Raising a lower bound with many small moment matrices: 5 electrons in 4 orbitals of Cl···F···OCHO with F 2.79 Å from Cl and 1.33 Å from O3

The reacting complex Cl···F···OCHO, with F 2.79 Å from Cl and 1.33 Å from O3, in a straight line. We keep 5 electrons in 4 localized ROHF/6-31G orbitals of the doublet, and freeze the other 44. Filled in the mean field: 1 = σ(F–O3), 2 = p(Cl). Half filled: 3 = p′(Cl). Empty: 4 = σ*(F–O3).

Let a_p and b_p remove an up and a down electron from orbital p, and E_pq = a_p†a_q + b_p†b_q. Then H = Σ h_pq E_pq + ½ Σ (pq|rs) (E_pq E_rs − δ_qr E_ps) is defined by these rounded integrals, with h_pq = h_qp and (pq|rs) = (qp|rs) = (rs|pq). Any others are set to zero. That can drop small repulsion integrals. With that and the rounding, this H is only a model of the active space. Energies are in millihartree.
h11 = −2358, h22 = −1784, h33 = −1814, h44 = −1451, h13 = 12, h14 = −126, h23 = −1, h34 = −4
(11|11) = 788, (11|22) = 157, (11|33) = 168, (11|44) = 744, (22|22) = 531, (22|33) = 478, (22|44) = 156, (33|33) = 544, (33|44) = 168, (44|44) = 756
(14|14) = 243, (23|23) = 30, (34|34) = 2
(11|13) = 18, (11|14) = 51, (11|24) = −2, (11|34) = −18, (22|13) = −9, (22|14) = 24, (22|24) = 2, (22|34) = 17, (33|13) = −11, (33|14) = 28, (33|34) = 20, (44|13) = 19, (44|14) = 5, (44|24) = −2, (44|34) = −19
(13|14) = −7, (14|34) = 10, (23|24) = 2

E₀ is the lowest energy of this finite-basis H for N↑ = 3 up and N↓ = 2 down electrons. Write u_p = a_p†a_p and d_p = b_p†b_p for the occupations. ⟨H⟩ is linear in the moments, the expectation values of normal-ordered products, which make up the reduced density matrices (RDMs). As H is real, we can take the state to be real, so that a product and its adjoint have the same moment. Minimizing ⟨H⟩ over all values of the moments that meet a chosen set of necessary conditions is a semidefinite program, and gives a lower bound (the variational 2-RDM method, or bootstrap).

The N-representability conditions that we impose are:
- Sum rules: ⟨(N↑ − 3)X⟩ = ⟨(N↓ − 2)X⟩ = 0, where X is 1, a_p†a_q or b_p†b_q.
- Box bounds: a product of occupations has a moment between 0 and 1, and any other moment is within ±0.5.
- ⟨A†A⟩ ≥ 0 for each single operator A that is a product of one or two creators or annihilators.
- The square O†O has ⟨O†O⟩ ≥ 0 for every real combination O of the operators in a chosen basis, so that their moment matrix ⟨A†B⟩ is positive semidefinite. It has a block for each way of changing N↑ and N↓: a†a (with b†b and 1), a†b, b†a, aa, ba, bb, a†a†, a†b†, b†b†, a, b, a† and b†. Complete blocks give the P (pair), Q (hole pair) and G (particle–hole) conditions.

This H is small enough to diagonalize, so we do that first. To make a trial state, we take the main kets of the exact lowest state, and optimize and round their amplitudes. This trial state, which we don't normalize, gives an upper bound. In its kets, pq creates the singlet pair a_p†b_q† + a_q†b_p†, pp creates a_p†b_p†, and a lone p creates a_p†.
ψ = 200|11 22 3⟩ − 37|11 33 2⟩ − 27|22 44 3⟩ + 5|33 44 2⟩ + 2|22 44 1⟩ − |14 22 3⟩
Its energy is U ≈ −6922.017, and its correlation energy, counted from its first ket, is 33. The orbitals hold 1.96, 1.97, 1.03 and 0.04 electrons. By the gap we mean U minus the lower bound, and by a gain or loss a rise or fall of the lower bound. We also solve with complete blocks beforehand, and use that bound and E₀ to judge our progress and decide when to stop.

We start with these operators in the basis:
Complete blocks: a†b†
The bound is then −7033.9.

Small matrices are cheaper than large ones, so instead of enlarging that basis we now choose small sets of operators of one type, and require each set's own moment matrix to be positive semidefinite. Sets may overlap. A step can start a new set, extend one, or merge two, and its cost is the number of new entries below the diagonal. At each step we look for moves that would rule out the current minimizer, and shortlist them by cheap estimates that use ψ. We try each candidate by solving again, and keep the one that gains most for its cost. Those that we show or work through are picked afterwards: the best of each sort of move, and a random sample of the others. Choices are made before rounding, and ties or very near ties are broken arbitrarily. Gains, losses and computed bounds follow from the rounded gaps, so a very small gain or loss shows as zero. Moments, matrix entries, weights and other diagnostics are each rounded from unrounded values, so they can disagree in the last digits, or show as zero when small. Numbers are computed in floating point unless they are called proved. Proved bounds are rounded outwards, and the windows between them come from the printed numbers, as do percentages. By the minimizer we mean the optimal moments, taken near their analytic centre if they aren't unique.

Steps 1 to 4, showing only what we keep:
step | gap | choice | cost | gain
1 | 111.9 | start {a1†a3†, a1†a4†} | 1 | 25.9
2 | 86.0 | start {b3b2, b4b2} | 1 | 25.5
3 | 60.5 | start {b4b1, b4b3} | 1 | 18.0
4 | 42.5 | start {a1†a2†, a2†a3†} | 1 | 17.7

Step 5. The gap is 24.76. We try 19 candidates, and show 4.
candidate | a violated O | ⟨O†O⟩ | in ψ | cost | gain
start {a2†a1, a2†a4} | a2†a1 + a2†a4 | −1.0 | 0 | 1 | 3.95
start {b1†b4, d2} | b1†b4 − 0.4 d2 | −0.23 | 0.18 | 1 | 2.97
start {a4†b3, a4†b4} | a4†b3 + a4†b4 | −1.0 | 0.03 | 1 | 2.66
start {a1†a2†, a2†a4†} | a1†a2† + a2†a4† | −1.0 | 0 | 1 | 3.95
We start {a2†a1, a2†a4}.

The dual solution is a certificate: it writes ⟨H⟩ as the bound plus nonnegative terms, such as weighted squares. A term's slack is its value in ψ, so the slacks add up to the gap and show where the bound, or ψ, falls short. In a tight certificate, an operator's square can therefore have a large weight only if the operator nearly annihilates ψ. A certificate's split into squares isn't unique, so squares that we quote in different places can come from different splits.

Step 6. The gap is 20.81. We try 22 candidates, and show 5.
Slack in each block or other part of the certificate, leaving out any that rounds to zero: box bounds 10.7, single operators 0.1, bb 0.3, a†b† 9.7.
Terms with most slack, taking at most one from each block: the square of a1†b3† + 0.44 a1†b1† − 0.37 a3†b4† + 0.35 a3†b3† + … with weight 134 has 5; 8.0(0.5 − ⟨d2b1†b4⟩) has 4.0.
candidate | a violated O | ⟨O†O⟩ | in ψ | cost | gain
add a1†a2† to {a1†a3†, a1†a4†} | a1†a2† − a1†a4† | −1.0 | 0 | 2 | 2.00
start {b2†b1, b2†b4} | b2†b1 + b2†b4 | −0.93 | 0.033 | 1 | 3.77
start {b3†b1, b3†b4} | b3†b4 − 0.4 b3†b1 | −0.23 | 0.17 | 1 | 2.98
start {b2b1, b4b2} | b4b2 + 0.4 b2b1 | −0.23 | 0.17 | 1 | 2.98
start {b3b1, b4b1} | b3b1 + b4b1 | −1.0 | 0.03 | 1 | 2.60
We start {b2†b1, b2†b4}.

Step 7. The gap is 17.04. We try 18 candidates, and show 8.
The minimizer has ⟨d3b2†b4⟩ = −0.41 (0.00 in ψ; coefficient 0 in ⟨H⟩), ⟨d2⟩ = 0.97, ⟨d3⟩ = 0.04, ⟨d4⟩ = 0.02, ⟨d2d3⟩ = 0.01, ⟨d3d4⟩ = 0.00 and ⟨b2†b4⟩ = 0.09. For O = b2†b3† − 0.4 b3†b4†,
⟨O†O⟩ = [1 − ⟨d2⟩ − ⟨d3⟩ + ⟨d2d3⟩] + 0.16[1 − ⟨d3⟩ − ⟨d4⟩ + ⟨d3d4⟩] − 0.8[⟨b2†b4⟩ − ⟨d3b2†b4⟩] = 0.00 + 0.15 − 0.40 = −0.25, against 0.15 in ψ.
candidate | a violated O | ⟨O†O⟩ | in ψ | cost | gain
add a1†a2† to {a1†a3†, a1†a4†} | a1†a2† − a1†a4† | −1.0 | 0 | 2 | 2.00
start {a1†a2, a1†a4} | a1†a2 + a1†a4 | −1.0 | 0.04 | 1 | 1.91
start {a1†b4, a4†b4} | a1†b4 + a4†b4 | −0.16 | 0.017 | 1 | 2.58
start {b2b1, b4b1} | b4b1 − 0.4 b2b1 | −0.25 | 0.15 | 1 | 1.99
start {b3b1, b4b1} | b3b1 + b4b1 | −0.94 | 0.032 | 1 | 2.49
start {a1†a2†, a1†a4†} | a1†a2† − a1†a4† | −1.0 | 0 | 1 | 2.00
start {a2†a3†, a3†a4†} | a2†a3† − a3†a4† | −1.0 | 0 | 1 | 2.00
start {b2†b3†, b3†b4†} | b2†b3† − 0.4 b3†b4† | −0.25 | 0.15 | 1 | 1.99
We start {a1†b4, a4†b4}.

Step 8. The gap is 14.46. We try 18 candidates, and show 7.
Terms with most slack: the square of a1†b3† + a1†b1† − 0.85 a3†b4† + 0.32 a4†b4† + … with weight 72 has 3.9; 4.9(0.5 + ⟨u3b3†b4⟩) has 2.5; 4.0(0.5 − ⟨d1b2†b4⟩) has 2.0.
The minimizer has ⟨b3†b4⟩ = −0.50 (0.00 in ψ; coefficient −8 in ⟨H⟩, counting every term with this moment), ⟨d3⟩ = 0.04, ⟨d4⟩ = 0.02 and ⟨d3d4⟩ = 0.00. For O = d3 + b3†b4,
⟨O†O⟩ = ⟨d3⟩ + [⟨d4⟩ − ⟨d3d4⟩] + 2⟨b3†b4⟩ = 0.04 + 0.02 − 1.00 = −0.94, against 0.051 in ψ.
candidate | a violated O | ⟨O†O⟩ | in ψ | cost | gain
add a1†a2† to {a1†a3†, a1†a4†} | a1†a2† − a1†a4† | −1.0 | 0 | 2 | 2.00
start {a3†a2, a3†a4} | a3†a2 − a3†a4 | −1.0 | <0.01 | 1 | 1.98
start {d3, b3†b4} | d3 + b3†b4 | −0.94 | 0.051 | 1 | 2.36
start {b3a2, b4a2} | b3a2 + b4a2 | −0.94 | 0.051 | 1 | 2.34
start {b3b1, b4b1} | b3b1 + b4b1 | −0.95 | 0.032 | 1 | 2.46
start {a1†a2†, a1†a4†} | a1†a2† − a1†a4† | −1.0 | 0 | 1 | 2.00
start {b2†b3†, b3†b4†} | b2†b3† − 0.4 b3†b4† | −0.25 | 0.15 | 1 | 1.99
We start {b3b1, b4b1}.

Step 9. The gap is 12.00. We try 22 candidates, and show 5.
The minimizer has ⟨u1a2†a4⟩ = 0.5 (0.00 in ψ; coefficient −4 in ⟨H⟩). For A = a1†a2† and B = a1†a4†,
⟨A†A⟩ = 1 − ⟨u1⟩ − ⟨u2⟩ + ⟨u1u2⟩ = 0
⟨A†B⟩ = −⟨a2†a4⟩ + ⟨u1a2†a4⟩ = 0.5, ⟨B†B⟩ = 1 − ⟨u1⟩ − ⟨u4⟩ + ⟨u1u4⟩ = 0
So O = A − B has ⟨O†O⟩ = −1.0, against 0 in ψ.
candidate | a violated O | ⟨O†O⟩ | in ψ | cost | gain
add a1†a2† to {a1†a3†, a1†a4†} | a1†a2† − a1†a4† | −1.0 | 0 | 2 | 2.00
start {d1, b2†b4} | b2†b4 − 0.4 d1 | −0.24 | 0.16 | 1 | 1.57
start {b3†b2, b3†b4} | b3†b4 − 0.4 b3†b2 | −0.23 | 0.17 | 1 | 1.47
start {a1†a2†, a1†a4†} | a1†a2† − a1†a4† | −1.0 | 0 | 1 | 2.00
start {a2†a3†, a3†a4†} | a2†a3† − a3†a4† | −1.0 | 0 | 1 | 2.00
We start {a1†a2†, a1†a4†}.

Step 10. The gap is 10.00. We try 25 candidates, and show 7.
Slack by part: box bounds 2.0, single operators 0.1, a†b 0.6, bb 0.3, a†b† 7.0.
Terms with most slack: the square of a1†b3† + 0.95 a1†b1† − 0.75 a3†b4† + 0.29 a4†b4† + … with weight 85 has 3.9; 4.0(0.5 − ⟨d1b2†b4⟩) has 2.0.
The minimizer has ⟨d4a3†a4⟩ = 0.056 (0.00 in ψ; coefficient −38 in ⟨H⟩), ⟨u4⟩ = 0.03, ⟨d4⟩ = 0.02 and ⟨u3u4⟩ = 0.02. For O = a3†a4 − 0.9 d4,
⟨O†O⟩ = [⟨u4⟩ − ⟨u3u4⟩] + 0.81⟨d4⟩ − 1.8⟨d4a3†a4⟩ = 0.010 + 0.016 − 0.101 = −0.075, against 0.015 in ψ.
candidate | a violated O | ⟨O†O⟩ | in ψ | cost | gain
add d1 to {b2†b1, b2†b4} | b2†b4 − 0.4 d1 | −0.24 | 0.16 | 2 | 1.74
add a3†b4 to {a1†b4, a4†b4} | a3†b4 + 0.9 a4†b4 | −0.091 | <0.0001 | 2 | 2.21
add a4†b1 to {a1†b4, a4†b4} | a1†b4 − 0.1 a4†b1 | −0.011 | 0.0012 | 2 | 2.20
start {a3†a4, d4} | a3†a4 − 0.9 d4 | −0.075 | 0.015 | 1 | 1.99
start {b2†b3, b4†b3} | b2†b3 − b4†b3 | −0.93 | 0.066 | 1 | 0.62
start {a3†b4, a4†b4} | a3†b4 + 0.9 a4†b4 | −0.091 | <0.0001 | 1 | 2.21
start {b3b2, b4b3} | b3b2 − b4b3 | −1.0 | <0.01 | 1 | 1.24
We start {a3†b4, a4†b4}.

Step 11. The gap is 7.79. We try 23 candidates, and show 5.
The off-diagonal moments that lower the minimizer's energy most, relative to ψ, are ⟨a1†b1†b4a4⟩ = −0.144 (−0.133 in ψ; coefficient 486 in ⟨H⟩), ⟨b1†b4⟩ = 0.016 (−0.004 in ψ; coefficient −252 in ⟨H⟩) and ⟨d1a1†a4⟩ = −0.031 (−0.005 in ψ; coefficient 102 in ⟨H⟩).
candidate | a violated O | ⟨O†O⟩ | in ψ | cost | gain
add a4†b1 to {a1†b4, a4†b4} | a1†b4 − 0.1 a4†b1 | −0.012 | 0.0012 | 2 | 2.37
add b2b1 to {b4b1, b4b3} | b4b1 − 0.4 b2b1 | −0.25 | 0.15 | 2 | 1.98
start {b2†b1, b4†b1} | b2†b1 + 0.4 b4†b1 | −0.21 | 0.19 | 1 | 0.63
start {b3†b2, b3†b4} | b3†b4 − 0.4 b3†b2 | −0.23 | 0.17 | 1 | 1.47
start {a1†b4, a4†b1} | a1†b4 − 0.1 a4†b1 | −0.012 | 0.0012 | 1 | 2.27
We start {a1†b4, a4†b1}.

Step 12. The gap is 5.52. We try 22 candidates, and show 5.
Off the diagonal, the energy is lowered most by ⟨a1†b3†b4a4⟩ = −0.14 (0.00 in ψ; coefficient 20 in ⟨H⟩), ⟨a1†b1†b4a4⟩ = −0.138 (−0.133 in ψ; coefficient 486 in ⟨H⟩) and ⟨d3b1†b4⟩ = −0.04 (0.00 in ψ; coefficient 56 in ⟨H⟩).
candidate | a violated O | ⟨O†O⟩ | in ψ | cost | gain
add a4†b3 to {a1†b4, a4†b1} | a1†b4 − 0.8 a4†b3 | −0.14 | 0.039 | 2 | 2.59
add b3b2 to {b4b1, b4b3} | b3b2 − b4b3 | −1.0 | <0.01 | 2 | 0.96
start {a1†a4, b4†b3} | a1†a4 + 0.8 b4†b3 | −0.16 | 0.039 | 1 | 1.40
start {b2†b4, d3} | b2†b4 + 0.9 d3 | −0.81 | 0.027 | 1 | 0.69
start {a1†b1, a1†b3} | a1†b1 + a1†b3 | −0.038 | 0.0006 | 1 | 2.18
We start {a1†b1, a1†b3}.

Step 13. The gap is 3.34. We try 18 candidates, and show 6.
Terms with most slack: 4.0(0.5 − ⟨d1b2†b4⟩) has 2.0; the square of a1†b4† − 0.49 a1†b1† + 0.19 a3†b4† + 0.15 a2†b3† + … with weight 189 has 0.5.
Off the diagonal, the energy is lowered most by ⟨d3a1†a4⟩ = −0.05 (0.00 in ψ; coefficient 56 in ⟨H⟩), ⟨d3b1†b4⟩ = −0.05 (0.00 in ψ; coefficient 56 in ⟨H⟩) and ⟨d1b2†b4⟩ = 0.5 (0.00 in ψ; coefficient −4 in ⟨H⟩).
The minimizer has ⟨d1b2†b4⟩ = 0.5 (0.00 in ψ; coefficient −4 in ⟨H⟩), ⟨d1d2⟩ = 0.87 and ⟨d1d4⟩ = 0.00. For O = b4b1 − 0.5 b2b1,
⟨O†O⟩ = ⟨d1d4⟩ + 0.25⟨d1d2⟩ − ⟨d1b2†b4⟩ = 0.00 + 0.22 − 0.50 = −0.28, against 0.24 in ψ.
candidate | a violated O | ⟨O†O⟩ | in ψ | cost | gain
add b2b1 to {b3b1, b4b1} | b4b1 − 0.5 b2b1 | −0.28 | 0.24 | 2 | 1.97
start {d1, b2†b4} | b2†b4 − 0.4 d1 | −0.22 | 0.16 | 1 | 1.45
start {d1, b2†b4, d3} | b2†b4 + 0.8 d3 − 0.4 d1 | −1.0 | 0.16 | 3 | 1.52
start {b2†b4, d3} | b2†b4 + 0.9 d3 | −0.77 | 0.027 | 1 | 0.59
start {b2b1, b4b1} | b4b1 − 0.5 b2b1 | −0.28 | 0.24 | 1 | 1.96
start {b1†b2†, b1†b4†} | b1†b2† − b1†b4† | −1.0 | <0.01 | 1 | 0.84
We start {b2b1, b4b1}.

Step 14. The gap is 1.378. We try 26 candidates, and show 8.
candidate | a violated O | ⟨O†O⟩ | in ψ | cost | gain
merge {a1†b4, a4†b4} and {a1†b4, a4†b1} | a1†b4 + 0.9 a4†b4 − 0.14 a4†b1 | −0.0062 | 0.00009 | 1 | 0.118
add a3†b3 to {a3†b4, a4†b4} | a3†b3 − a4†b4 | −0.042 | <0.0001 | 2 | 0.072
add a4†b4 to {a1†b1, a1†b3} | a4†b4 − 0.7 a1†b3 | −0.021 | 0.0003 | 2 | 0.249
start {b1†b2, b1†b3} | b1†b2 − 0.9 b1†b3 | −0.27 | 0.012 | 1 | 0.000
start {a1†b3, a4†b4} | a4†b4 − 0.7 a1†b3 | −0.021 | 0.0003 | 1 | 0.183
start {a3†b2, a4†b4} | a3†b2 + a4†b4 | −0.015 | 0.0001 | 1 | 0.063
start {b4a1, b3a4} | b4a1 + 0.7 b3a4 | −0.020 | 0.0004 | 1 | 0.181
start {b1†b2†, b1†b3†} | b1†b3† + 0.9 b1†b2† | −0.27 | 0.012 | 1 | 0.000
We start {a1†b3, a4†b4}.

Step 15. The gap is 1.195. We try 26 candidates, and show 7.
The minimizer has ⟨u3d4⟩ = 0.0191 (0.0179 in ψ) and ⟨a3†b1†b4a4⟩ = −0.024 (−0.009 in ψ; coefficient 20 in ⟨H⟩). For A = a3†b4 and B = a4†b1,
⟨A†A⟩ = ⟨d4⟩ − ⟨u3d4⟩ = 0.00000
⟨A†B⟩ = −⟨a3†b1†b4a4⟩ = 0.024, ⟨B†B⟩ = ⟨d1⟩ − ⟨u4d1⟩ = 0.98
So O = A − 0.02B has ⟨O†O⟩ = −0.00057, against 0.00011 in ψ.
candidate | a violated O | ⟨O†O⟩ | in ψ | cost | gain
merge {a1†b4, a4†b4} and {a1†b3, a4†b4} | a4†b4 − 0.2 a1†b3 + 0.2 a1†b4 | −0.00082 | 0.00051 | 1 | 0.055
merge {a1†b4, a4†b4} and {a1†b4, a4†b1} | a1†b4 + 0.9 a4†b4 − 0.14 a4†b1 | −0.0069 | 0.00009 | 1 | 0.150
add a3†b2 to {a1†b4, a4†b4} | a3†b2 + a4†b4 | −0.017 | 0.0001 | 2 | 0.074
add a1†b1 to {a1†b4, a4†b1} | a1†b4 − 0.9 a1†b1 − 0.12 a4†b1 | −0.0010 | 0.00011 | 2 | 0.165
start {a1†b4, a3†b4} | a3†b4 − 0.1 a1†b4 | −0.00023 | 0.000018 | 1 | 0.099
start {a3†b4, a4†b1} | a3†b4 − 0.02 a4†b1 | −0.00057 | 0.00011 | 1 | 0.170
start {b4b2, b4b3} | b4b2 − 0.9 b4b3 | −0.28 | 0.012 | 1 | 0.000
We start {a3†b4, a4†b1}.

Step 16. The gap is 1.025. We try 26 candidates, and show 6.
candidate | a violated O | ⟨O†O⟩ | in ψ | cost | gain
merge {a1†b4, a4†b4} and {a1†b4, a4†b1} | a1†b4 + a4†b4 − 0.14 a4†b1 | −0.0052 | 0.00010 | 1 | 0.091
merge {a1†b4, a4†b1} and {a1†b3, a4†b4} | a1†b4 + a4†b4 − 0.2 a1†b3 − 0.14 a4†b1 | −0.0059 | 0.00012 | 4 | 0.116
add a4†b3 to {a1†b4, a4†b1} | a1†b4 − 0.2 a4†b3 − 0.14 a4†b1 | −0.0029 | 0.0013 | 2 | 0.272
add b4b3 to {b3b2, b4b2} | b4b2 − 0.9 b4b3 | −0.28 | 0.012 | 2 | 0.001
start {b1†b2, b1†b3} | b1†b2 − 0.9 b1†b3 | −0.28 | 0.012 | 1 | 0.000
start {b2†b3, d4} | d4 − 0.7 b2†b3 | −0.14 | 0.030 | 1 | 0.000
We add a4†b3 to {a1†b4, a4†b1}.

Step 17. The gap is 0.753. We try 26 candidates, and show 6.
Terms with most slack: the square of a1†b1† − 0.3 a3†b4† − 0.29 a1†b4† − 0.23 a2†b3† + … with weight 153 has 0.28; the square of b3b2 + 0.22 b4b2 with weight 132 has 0.11.
The minimizer has ⟨d4a1†a4⟩ = 0.0024 (0.0006 in ψ; coefficient 10 in ⟨H⟩). For A = a1†b4, B = a4†b4 and C = a4†b1,
⟨A†A⟩ = ⟨d4⟩ − ⟨u1d4⟩ = 0.0182
⟨A†B⟩ = −⟨d4a1†a4⟩ = −0.0024, ⟨B†B⟩ = ⟨d4⟩ − ⟨u4d4⟩ = 0.0003
⟨A†C⟩ = −⟨a1†b1†b4a4⟩ = 0.134, ⟨B†C⟩ = ⟨b1†b4⟩ − ⟨u4b1†b4⟩ = −0.003, ⟨C†C⟩ = ⟨d1⟩ − ⟨u4d1⟩ = 0.98
So O = A + 0.9B − 0.13C has ⟨O†O⟩ = −0.0035, against less than 0.00001 in ψ.
candidate | a violated O | ⟨O†O⟩ | in ψ | cost | gain
merge {a1†b4, a4†b4} and {a1†b4, a4†b1, a4†b3} | a1†b4 + a4†b4 − 0.13 a4†b1 + 0.03 a4†b3 | −0.0039 | 0.00003 | 2 | 0.063
add a4†b3 to {a1†b3, a4†b4} | a1†b3 − 0.9 a4†b4 − 0.4 a4†b3 | −0.0091 | 0.0058 | 2 | 0.074
add a1†b1 to {a1†b4, a4†b1, a4†b3} | a1†b1 − 0.9 a1†b4 + 0.12 a4†b1 | −0.00055 | 0.000012 | 3 | 0.075
add a4†b4 to {a1†b4, a4†b1, a4†b3} | a1†b4 + 0.9 a4†b4 − 0.13 a4†b1 | −0.0035 | <0.00001 | 3 | 0.063
start {b3a1, b4a1, b3a4} | b3a4 + 0.9 b4a1 + 0.4 b3a1 | −0.0090 | 0.0059 | 3 | 0.073
start {b4b2, b4b3} | b4b2 − 0.9 b4b3 | −0.28 | 0.012 | 1 | 0.000
We add a4†b3 to {a1†b3, a4†b4}.

Step 18, showing only what we keep:
step | gap | choice | cost | gain
18 | 0.679 | start {a4†a1, b1†b4, d3} | 3 | 0.342

We stop here, because the gap meets our target of 0.376. We did try 26 more candidates, which would have gained up to 0.050, but we leave them out. We end with 16 sets and 22 entries, for which the bound is −6922.354 and the gap is 0.337:
set | loss if removed
a2†a1, a2†a4 | 3.96
b2†b1, b2†b4 | 0.000
a4†a1, b1†b4, d3 | 0.342
a1†b4, a4†b4 | 2.342
a3†b4, a4†b4 | 2.098
a1†b1, a1†b3 | 0.001
a3†b4, a4†b1 | 0.184
a1†b4, a4†b1, a4†b3 | 2.403
a1†b3, a4†b3, a4†b4 | 0.139
b3b2, b4b2 | 1.875
b4b1, b4b3 | 17.96
b3b1, b4b1 | 0.002
b2b1, b4b1 | 1.963
a1†a3†, a1†a4† | 26.00
a1†a2†, a2†a3† | 17.96
a1†a2†, a1†a4† | 2.000
Merging all the sets of each type would take 63 entries and leave a gap of 0.261.

Completing every block, which gives all of P, Q and G, would leave a gap of 0.097. Adding the T1 and T2 conditions as well, ⟨O†O + OO†⟩ ≥ 0 for every cubic O, would leave 0.097.

The sum-of-squares certificate for the conditions that we chose, rounded to rational numbers and verified in exact arithmetic, proves E₀ ≥ −6922.355. These are some of its main squares:
weight | operator | slack
947 | a1†b4 − 0.14 a4†b1 + … | 0.004
768 | a1†b1† + 0.13 a4†b4† + 0.06 a1†b4† + 0.03 a4†b1† + … | 0.061
747 | a1†b4† + 0.32 a4†b1† + … | 0.011
424 | a3†b3† + 0.08 a3†b4† − 0.07 a3†b1† − 0.06 a1†b3† + … | 0.016
164 | a4†b4 + 0.11 a1†b4 | 0.017
86 | b1†b4 + 0.14 a4†a1 + 0.05 d3 | 0.017
To see why a1†b4 and a4†b1 go together, note that a1†b4|22 44 3⟩ = −a4†b1|11 22 3⟩. These kets have amplitudes −27 and 200 in ψ, so they cancel in a1†b4 − 0.14 a4†b1. Its square averages to 0.00002 in ψ, against 0.018 for a1†b4 alone.
Note that a1†b1†|22 44 3⟩ = a4†b4†|11 22 3⟩. These kets have amplitudes −27 and 200 in ψ, so they cancel in a1†b1† + 0.14 a4†b4†. Its square averages to 0.00002 in ψ, against 0.018 for a1†b1† alone.
Since a1†b4† puts an electron into the nearly full σ(F–O3), it nearly annihilates ψ, and its square averages to about 0 there.

With the trial state, we have proved −6922.355 ≤ E₀ ≤ −6922.017, a window of 0.338, or 1.0% of ψ's correlation energy. Our earlier diagonalization gave E₀ ≈ −6922.114, so the lower bound is off by 0.241 and the upper by 0.097.